Casimir bounds for Mn₆Ni₆ as a 12-site fragment of the face-centred cubic lattice

Sites 1, 2, 3, 10, 11, 12 are Mn²⁺ (s = 5/2); sites 4…9 are Ni²⁺ (s = 1). H = Σ J Sᵢ·Sⱼ over 21 bonds (model values, cm⁻¹):
J = 20 on 4–6, 4–7, 6–9, 7–9
J = 4 on 3–6, 4–5, 5–6, 5–7, 6–7, 6–8, 7–8, 7–10, 8–9
J = 2 on 1–2, 2–3, 2–5, 3–5, 8–10, 8–11, 10–11, 11–12
Bound E₀, the lowest of its 3.4×10⁷ energies, by splitting H into solvable pieces.

Bounds are rounded outwards (lower ones down, upper ones up). Gaps, the slack and its shares come from the printed numbers.

If H is a sum of pieces, E₀ is at least the sum of their lowest eigenvalues. S(A) sums the spins on the sites A, so S(A)² = Σ s(s+1) + 2Σ Sᵢ·Sⱼ. Two such spins of sizes a and b, coupled to c (written a ⊗ b → c), have S(A)·S(B) = [c(c+1) − a(a+1) − b(b+1)]/2. Images are under (1 12)(2 11)(3 10)(4 9)(5 8)(6 7).

Minimizing each bond, E₀ ≥ −4×2×(5/2)×(5/2 + 1) − 4×2×1×(5/2 + 1) − 2×4×1×(5/2 + 1) − 7×4×1×(1 + 1) − 4×20×1×(1 + 1) = −342. That would need S₆·S(3,4,5,7,8,9) = −3.5 − 5×2 = −13.5, below its minimum −8.5.

A star is a site with some of its neighbours. A linear program shares the couplings among stars:
  4 S₆·S(3,4,5,8,9) ≥ −4×1×(13/2 + 1) = −30; likewise S₇·S(4,5,8,9,10)
  2 S₂·S(1,3,5) ≥ −2×(5/2)×(6 + 1) = −35; likewise S₁₁·S(8,10,12)
  2 S₄·S(5,6,7) ≥ −2×1×(3 + 1) = −8; likewise S₉·S(6,7,8)
  2 S₆·S(4,7,9) ≥ −2×1×(3 + 1) = −8; likewise S₇·S(4,6,9)
  2 S₅·S(3,4) ≥ −2×1×(7/2 + 1) = −9; likewise S₈·S(9,10)
  12 S₆·S(4,9) ≥ −12×1×(2 + 1) = −36; likewise S₇·S(4,9)
Pairs in several pieces get their full J: 2×2 = 4 on 4–5, 6–7; 12 + 4 + 2×2 = 20 on 4–6, 4–7 (and pairs equivalent by symmetry). So E₀ ≥ −2×30 − 2×35 − 2×8 − 2×8 − 2×9 − 2×36 = −252. No weights do better: ⟨Sᵢ·Sⱼ⟩ = −7.25 on 1–2, 11–12; −7.75 on 2–3, 10–11; −2.5 on 2–5, 3–6, 7–10, 8–11; −3.5 on 3–5, 8–10; −1 on 4–5, 4–7, 5–6, 5–7, 6–7, 6–8, 6–9, 7–8, 8–9; −2 on 4–6, 7–9 obeys all such inequalities at this energy. But it makes S(2,3,5)² = 19.5 + 2×(−7.75 − 2.5 − 3.5) = −8, below its minimum 0.

Adding triangles and tetrahedra:
  2 S(4,5,6,7)² ≥ 0; likewise S(6,7,8,9)²
  4 S₆·S(3,4,9) ≥ −4×1×(9/2 + 1) = −22; likewise S₇·S(4,9,10)
  S(2,3,5)² ≥ 0; likewise S(8,10,11)²
  12 S₄·S(6,7) ≥ −12×1×(2 + 1) = −36; likewise S₉·S(6,7)
  2 S₁·S₂ ≥ −2×(5/2)×(5/2 + 1) = −17.5; likewise S₁₁·S₁₂
  −4 S₆·S₇ ≥ −4×1×1 = −4
Pairs in several pieces get their full J: 12 + 2×4 = 20 on 4–6, 4–7; 2×4 − 4 = 4 on 6–7 (and pairs equivalent by symmetry). Subtract the squares' s(s+1) terms, 18×2 + 4×8.75 = 71. So E₀ ≥ −2×22 − 2×36 − 2×17.5 − 4 − 71 = −226. Bicliques such as S(6,7)·S(4,5,8,9) gain nothing.

Any state's mean energy bounds E₀ from above. A collinear state with 2, 6, 7, 11 down frustrates 3–5, 4–5, 6–7, 8–9, 8–10 and gives −4×20 − 4×12.5 − 2×10 − 2×5 − 4×4 + 3×4 + 2×5 = −154. In a coupled state Sᵢ acts as gᵢS(A) (projection theorem), with g = 1 at first. Joining A to B adds the energy K times the product S(A)·S(B), where K = Σ J gᵢgⱼ over the bonds between them:
  Align S(4,9) to 2: g = 1/2.
  Align S(6,7) to 2: g = 1/2, inner bonds 4×1 = 4.
  S₈ with S₁₀, 1 ⊗ 5/2 → 5/2: product (8.75 − 2 − 8.75)/2 = −1, K = 2, energy −2; g scales by (2 − 1)/8.75 = 4/35 and 31/35.
  S₃ with S₅, 5/2 ⊗ 1 → 5/2: product (8.75 − 8.75 − 2)/2 = −1, K = 2, energy −2; g scales by (8.75 − 1)/8.75 = 31/35 and 4/35.
  S(8,10) with S₁₂, 5/2 ⊗ 5/2 → 5: product (30 − 8.75 − 8.75)/2 = 6.25, K = 0, energy 0; g scales by 1/2 and 1/2.
  S(4,9) with S(6,7), 2 ⊗ 2 → 0: product (0 − 6 − 6)/2 = −6, K = 4×20×(1/2)×(1/2) = 20, energy −120.
  S₁ with S(3,5), 5/2 ⊗ 5/2 → 5: product (30 − 8.75 − 8.75)/2 = 6.25, K = 0, energy 0; g scales by 1/2 and 1/2.
  S(1,3,5) with S₂, 5 ⊗ 5/2 → 5/2: product (8.75 − 30 − 8.75)/2 = −15, K = 2×(1/2) + 2×(31/70) + 2×(2/35) = 2, energy −30; g scales by (30 − 15)/8.75 = 12/7 and −5/7.
  S(8,10,12) with S₁₁, 5 ⊗ 5/2 → 5/2: product (8.75 − 30 − 8.75)/2 = −15, K = 2×(2/35) + 2×(31/70) + 2×(1/2) = 2, energy −30; g scales by (30 − 15)/8.75 = 12/7 and −5/7.
  S(1,2,3,5) with S(8,10,11,12), 5/2 ⊗ 5/2 → 0: product (0 − 8.75 − 8.75)/2 = −8.75, K = 0, energy 0.
So E₀ ≤ 4 − 2×2 − 120 − 2×30 = −180, with S = 0.

method | certified E₀ | relative gap to −191.04
21 bonds | ≥ −342.00 | 79%
+ 190 stars | ≥ −252.00 | 32%
+ 14 triangles and tetrahedra | ≥ −226.00 | 18%
+ 23 bicliques | ≥ −226.00 | 18%
+ mixtures of S(A)², S(B)², S(A)·S(B) on pairs, ≤ 6 connected sites, stars or bicliques (0.7 s) | ≥ −209.36 | 9.6%
SDP, ⟨O†O⟩ ≥ 0 for O linear in the spins (36 moments, <0.1 s) | ≥ −271.47 | 42%
SDP, O quadratic (1167 moments, 2 s) | ≥ −191.94 | 0.47%
collinear | ≤ −154.00 | 19%
coupled | ≤ −180.00 | 5.8%
matrix-product state (80 multiplets kept, S = 7, 4 s) | ≤ −191.04 | 0

Uncertified ⟨Sᵢ·Sⱼ⟩, averaged over images, in the matrix-product state (coupled state in brackets): −7.38 (−7.50) on 1–2, −7.17 (−6.64) on 2–3, −2.86 (−0.86) on 2–5, 2.49 (−1.00) on 3–5, −2.09 (0.00) on 3–6, 0.79 (0.00) on 4–5, −1.39 (−1.50) on 4–6, −1.40 (−1.50) on 4–7, −0.84 (0.00) on 5–6, −0.83 (0.00) on 5–7, 0.98 (1.00) on 6–7. The last split's slack, −191.04 + 226 = 34.96, divides among its pieces by how far their means in that state (from unrounded correlations) exceed their minima:
piece | mean | minimum | share with images
2 S(4,5,6,7)² | 5.3 | 0 | 30%
S(2,3,5)² | 4.4 | 0 | 25%
2 S₁·S₂ | −14.75 | −17.5 | 16%
12 S₄·S(6,7) | −33.46 | −36 | 15%
4 S₆·S(3,4,9) | −19.5 | −22 | 14%
−4 S₆·S₇ | −3.93 | −4 | <0.5%